Two-sided Dirac bounds for a muon bound to an exponential Ni nucleus

In the continuum in three dimensions (ħ = c = 1, unit mass), the radial Dirac equations are G′ + κG/r = (1 + E − V)F and F′ − κF/r = (1 − E + V)G, with V = −0.204[1/r − (1/r + 0.86)e^(−1.72r)]. This models a fixed nucleus with Z = 28, with rounded parameters and no other forces, and mc² is taken as 105.7 MeV. Bound the lowest level above −1 for κ = −3 (3d5/2) and κ = 2 (3d3/2). Errors are relative to the binding energy 1 − E.

Bounds are rounded outwards (lower ones down, upper ones up). Errors come from the printed numbers.

Eliminating F shows that Q = ∫[(G′ + κG/r)²/(1 + E − V) + (1 − E + V)G²] dr vanishes on an eigenfunction. Its denominator is positive for E > −1, as V ≤ 0. Completing the square with any guess y(r) for −F/G gives Q ≥ ∫(1 + y²)(L − E)G² dr, where L = V + (1 − y² + y′ − 2κy/r)/(1 + y²). So E ≥ inf L. Since Q falls as E rises, any G with Q < 0 at a trial energy under 1 puts a level below it (Talman's minimax). Averages are taken in G². From a simple start, and with coefficients from convex optimization, each step adds the term that does best and can be rounded and proved in interval arithmetic, with near ties going to the shorter formula. A few of the others, picked by rank, are compared with it, using unrounded and uncertified optima. The tables give L at a few radii, the lower bound's error, and the time to round and prove it. Errors are measured from the middle of a validated node count's interval.

Take κ = −3 (3d5/2). As V ≥ −0.204/r, E ≥ √(1 − (0.204/3)²) ≥ 0.9976853211 (0.00012%).
1. With y = 0.0340394, y′ + 6y/r = 0.2042364/r and L ≥ 0.9976853204, tightest at r = ∞.
A node count gives 0.9976853239 < E < 0.9976853240.
step | L(20) | L(32) | L(49) | L(71) | L(100) | error | time
1 | 0.9976853219 | 0.9976853214 | 0.9976853211 | 0.9976853209 | 0.9976853208 | 0.00015% | 20 ms
G = r³ e^(−0.068r) has ⟨V⟩ ≈ −0.00462399729 and ⟨0.068²/(1.99768534 − V)⟩ ≈ 0.00230933594, whose sum is below −0.00231466, so E ≤ 0.99768534 (0.00069%). The Schrödinger equation gives about 0.99768800, rest mass included, which these bounds exclude even without the node count.

Take κ = 2 (3d3/2).
1. With y = −2.3/r + 0.031, y′ − 4y/r = 11.5/r² − 0.124/r and L ≥ 0.99757, tightest at r ≈ 43.
2. Adding r/(25 + r²) removes 99% of the error. That gain would be 99% as large with r/(2 + r). With y = −2.3/r + 0.034 − 0.19198r/(25 + r²), y′ − 4y/r = 11.5/r² − 0.136/r + 0.9599(15 + r²)/(25 + r²)² and L ≥ 0.9976788, tightest at r ≈ 22 and 50.
3. Adding r/(2 + r) removes 58% of the error. That gain would be 44% as large with e^(−0.2r). With y = −2.296/r − 0.03 − 0.0755r/(25 + r²) + 0.064073r/(2 + r), y′ − 4y/r = 11.48/r² + 0.12/r + 0.3775(15 + r²)/(25 + r²)² − 0.128146(3 + 2r)/(2 + r)² and L ≥ 0.99767946, tightest at r ≈ 66.
A node count gives 0.9976799421 < E < 0.9976799422.
step | L(20) | L(32) | L(49) | L(71) | L(100) | error | time
1 | 0.99818 | 0.99763 | 0.99759 | 0.99766 | 0.99774 | 4.7% | 60 ms
2 | 0.9976792 | 0.9976792 | 0.9976788 | 0.9976793 | 0.9976806 | 0.049% | 0.2 s
3 | 0.99768075 | 0.99767949 | 0.99767949 | 0.99767947 | 0.99767954 | 0.021% | 0.4 s
G = r³ e^(−0.068r) has ⟨V⟩ ≈ −0.00462399729 and ⟨(5/r − 0.068)²/(1.99768004 − V)⟩ ≈ 0.00230403526, whose sum is below −0.00231996, so E ≤ 0.99768004 (0.0042%). G = r^2.99 e^(−0.0682r) has ⟨V⟩ ≈ −0.004653107459 and ⟨(4.99/r − 0.0682)²/(1.99767995 − V)⟩ ≈ 0.002333054826, whose sum is below −0.00232005, so E ≤ 0.99767995 (0.00034%).

Without the node counts, the best bounds above put E(2) − E(−3) between −0.000622 and −0.000567 MeV, which fixes the sign of this spin–orbit splitting.